Charge transfer with four strictly correlated electrons on 7 sites of a simple cubic lattice

A finite lattice model has four electrons, at most one per site. The sites are A (0,0,0), B (0,1,0), C (0,0,1), D (0,1,1), E (1,1,1), F (0,2,1), G (1,1,2). The softened Coulomb pair energy 120/√(r² + 1) is rounded to w = 85, 69, 60, 54, 49, 45 at squared distances r² = 1, 2, 3, 4, 5, 6. For 0 ≤ x ≤ 0.8 the mean occupations are ρ = A 0.6, B 0.8 − x, C 0.6, D 1 − x, E x, F 0.2 + x, G 0.8. A plan is a mixture of configurations (lists of occupied sites) with these means, and V(x) is the least mean repulsion of any plan.

The pair energies are
   B  C  D  E  F  G
A 85 85 69 60 49 45
B    69 85 69 69 49
C       85 69 54 60
D          85 85 69
E             69 85
F                60

Lower bounds. For a potential u on the sites, let c be the least of repulsion minus summed u over the 35 configurations. Averaging over a plan gives V(x) ≥ c + Σ u_i ρ_i(x), a line of slope u_E + u_F − u_B − u_D. Each u below is optimal at the stated x, and a configuration that attains c is in brackets.
1. At x = 0, u = (35, 43, 50, 74, 33, 18, 0) has c = 402 − 152 = 250 (ABDG) and Σuρ = 163 − 66x, so V ≥ 413 − 66x.
2. At x = 0.8, u = (0, 11, 29, 56, 47, 11, 11) has c = 386 − 87 = 299 (ACEF) and Σuρ = 93.2 − 9x, so V ≥ 392.2 − 9x.
3. Lines 1 and 2 cross at x ≈ 0.36, where u = (17, 25, 32, 56, 36, 0, 3) has c = 402 − 101 = 301 (ABDG) and Σuρ = 107.8 − 45x, so V ≥ 408.8 − 45x.
4. Lines 2 and 3 cross at x ≈ 0.46, where u = (0, 8, 36, 60, 40, 4, 7) has c = 386 − 80 = 306 (ACEF) and Σuρ = 94.4 − 24x, so V ≥ 400.4 − 24x.
5. Lines 2 and 4 cross at x ≈ 0.55, where u = (0, 8, 36, 60, 44, 8, 11) has c = 386 − 88 = 298 (ACEF) and Σuρ = 98.4 − 16x, so V ≥ 396.4 − 16x.

Upper bounds. At both ends, and wherever the highest line changes, a plan attains it:
x = 0: 0.4 ABDG + 0.4 BCDG + 0.2 ACDF costs 0.4·402 + 0.4·417 + 0.2·427 = 413.
Lines 1 and 3, x = 4.2/21 = 0.2: 0.4 BCDG + 0.2 ABDG + 0.2 ACEF + 0.2 ADFG costs 0.4·417 + 0.2·402 + 0.2·386 + 0.2·377 = 399.8.
Lines 3 and 4, x = 8.4/21 = 0.4: 0.2 ACEF + 0.2 ADEG + 0.2 ADFG + 0.2 BCDG + 0.2 BCFG costs 0.2·386 + 0.2·413 + 0.2·377 + 0.2·417 + 0.2·361 = 390.8.
Lines 4 and 5, x = 4/8 = 0.5: 0.3 ADEG + 0.3 BCFG + 0.2 ACEF + 0.1 ADFG + 0.1 CDFG costs 0.3·413 + 0.3·361 + 0.2·386 + 0.1·377 + 0.1·413 = 388.4.
Lines 5 and 2, x = 4.2/7 = 0.6: 0.2 ACEF + 0.2 ADEG + 0.2 ADFG + 0.2 BCFG + 0.2 CEFG costs 0.2·386 + 0.2·413 + 0.2·377 + 0.2·361 + 0.2·397 = 386.8.
x = 0.8: 0.4 CEFG + 0.2 ACEF + 0.2 ADFG + 0.2 AEFG costs 0.4·397 + 0.2·386 + 0.2·377 + 0.2·368 = 385.
Mixing neighbouring plans attains it in between, so V is exact throughout. Its greatest sag below its end-to-end chord is 8.2, and relative to that the largest gap was 42% with 2 lines, 16% with 3 and 4.6% with 4.

At a kink two potentials are optimal, so their difference stops a combination of counts n from fluctuating:
x | slope | in every optimal plan
0.2 | −66 → −45 | n(EG) = 1
0.4 | −45 → −24 | n(AB) = 1
0.5 | −24 → −16 | n(EFG) = 2
0.6 | −16 → −9 | 10n(C) + 7n(D) + 3n(AG) = 13, and also n(CD) = 1
For any bias b between −66 and −45, V(x) − bx is least at x = 0.2.